Consistent marginals for the Heisenberg chain in a field

Each site n ∈ ℤ has a spin ½, with Pauli matrices Xₙ, Yₙ, Zₙ, and

H = Σₙ [YₙYₙ₊₁ + ZₙZₙ₊₁ + XₙXₙ₊₁ − 0.5 Zₙ].

Bound the ground-state energy per site, e, by requiring a cluster's density matrix to look translation invariant.

Gaps and percentages come from the printed, rounded numbers, unless stated otherwise.

On sites 1…5, sharing each term equally among its copies gives

K = (1/4) (Y₁Y₂ + Y₂Y₃ + Y₃Y₄ + Y₄Y₅ + Z₁Z₂ + Z₂Z₃ + Z₃Z₄ + Z₄Z₅ + X₁X₂ + X₂X₃ + X₃X₄ + X₄X₅) − (1/10) (Z₁ + Z₂ + Z₃ + Z₄ + Z₅),

whose translates add up to H. The sectors of K begin at −2.028 for even parity of the number of steps down from all spins up and −1.828 for odd. The lowest is a root of 500λ³ + 1150λ² + 90λ − 377. So e ≥ −2.028 (bounds are verified and rounded outwards). Averaged over translations, the true state has the same reduced density matrix (marginal) on sites 1…4 and on 2…5, and minimizing ⟨K⟩ under that condition raises the bound to −1.874. To see what matters, each row below requires one more operator to have the same mean on all its copies in the cluster. Each was picked for its gain and simplicity, from up to 13 tried at that step.

operator | copies' means in the previous optimal density matrix | e ≥ | part of the full gain so far | lost if only this row is dropped (from unrounded values)
ZₙZₙ₊₁Zₙ₊₂ | −0.77, 0.18, −0.77 | −1.939 | 58% | under 0.1%
YₙYₙ₊₁ | −0.76, −0.52, −0.52, −0.76 | −1.897 | 85% | 3%
XₙXₙ₊₁ | −0.658, −0.602, −0.602, −0.658 | −1.891 | 89% | 3%
Zₙ | 0.097, 0.081, 0.024, 0.081, 0.097 | −1.889 | 90% | 3%
ZₙZₙ₊₁ | −0.626, −0.592, −0.592, −0.626 | −1.886 | 92% | 2%

The multipliers of these conditions add terms that cancel between translates. Rounded, they give the certificate

K′ = 0.16 Y₁Y₂ + 0.34 Y₂Y₃ + 0.34 Y₃Y₄ + 0.16 Y₄Y₅ + 0.18 Z₁Z₂ + 0.32 Z₂Z₃ + 0.32 Z₃Z₄ + 0.18 Z₄Z₅ + 0.16 X₁X₂ + 0.34 X₂X₃ + 0.34 X₃X₄ + 0.16 X₄X₅ − 0.04 Z₁ − 0.12 Z₂ − 0.18 Z₃ − 0.12 Z₄ − 0.04 Z₅ − 0.02 Z₁Z₂Z₃ + 0.04 Z₂Z₃Z₄ − 0.02 Z₃Z₄Z₅.

The sectors of K′ begin at −1.8872 for even parity and −1.883 for odd. So e ≥ −1.888. The last row's −1.886 uses the multipliers before rounding, and the full −1.874 uses all the conditions, in separate certificates.

Matrix-product states of bond dimension χ give e ≤ −1.727 (χ = 2), −1.778 (χ = 4), −1.785 (χ = 8) and −1.786 (χ = 16 to 32). The best product state found has −1.031, so the correlation energy is about 0.755. The table's three lower bounds impose no condition, equal means for the terms of H, and equal marginals. The gap from the third to −1.786 is given relative to the correlation energy.

cluster | states | no condition | terms of H | marginals | gap | time
1, 2 | 4 | −3 | −3 | −3 | 161% | 0.02 s
1, 2, 3 | 8 | −13/6 | −2.019 | −2.019 | 31% | 0.03 s
1…4 | 16 | −2.155 | −2.00001 | −2.00001 | 28% | 0.03 s
1…5 | 32 | −2.028 | −1.886 | −1.874 | 12% | 0.04 s
1…6 | 64 | −1.995 | −1.871 | −1.869 | 11% | 0.08 s
1…7 | 128 | −1.963 | −1.842 | −1.833 | 6.2% | 0.6 s

Hence −1.833 ≤ e ≤ −1.786. The lower bound comes from the marginals on sites 1…7, by a separate certificate that is not printed. On sites 1…7, operators outside H close 16% of the gap left at −1.842.

uncertified mean | optimum on 5 spins | on 7 | trial state
YₙYₙ₊₁ | −0.628 | −0.613 | −0.591
ZₙZₙ₊₁ | −0.591 | −0.577 | −0.576
XₙXₙ₊₁ | −0.628 | −0.613 | −0.591
Zₙ | 0.052 | 0.060 | 0.058
ZₙZₙ₊₁Zₙ₊₂ | −0.134 | −0.147 | −0.132

The optimum has entropy 1.06 bits on sites 1…5 but 1.34 on 1…4, a drop that no translation-invariant state can have. On 1…7 the drop is 0.29 bits.

With coefficient g on O = Zₙ, equal marginals within sites 1…6 and freshly optimized trial states with χ ≤ 16 give:

g | e ≥ | e ≤ | product state | gap | ⟨O⟩ at the optimum | in the trial state
−0.25 | −1.869 | −1.775 | −1.008 | 12% | 0.000 | 0.028
−0.5 | −1.869 | −1.786 | −1.031 | 11% | 0.000 | 0.058
−0.75 | −1.875 | −1.804 | −1.070 | 9.7% | 0.053 | 0.088
−1 | −1.896 | −1.830 | −1.125 | 9.4% | 0.114 | 0.120
−1.5 | −1.967 | −1.907 | −1.281 | 9.6% | 0.168 | 0.188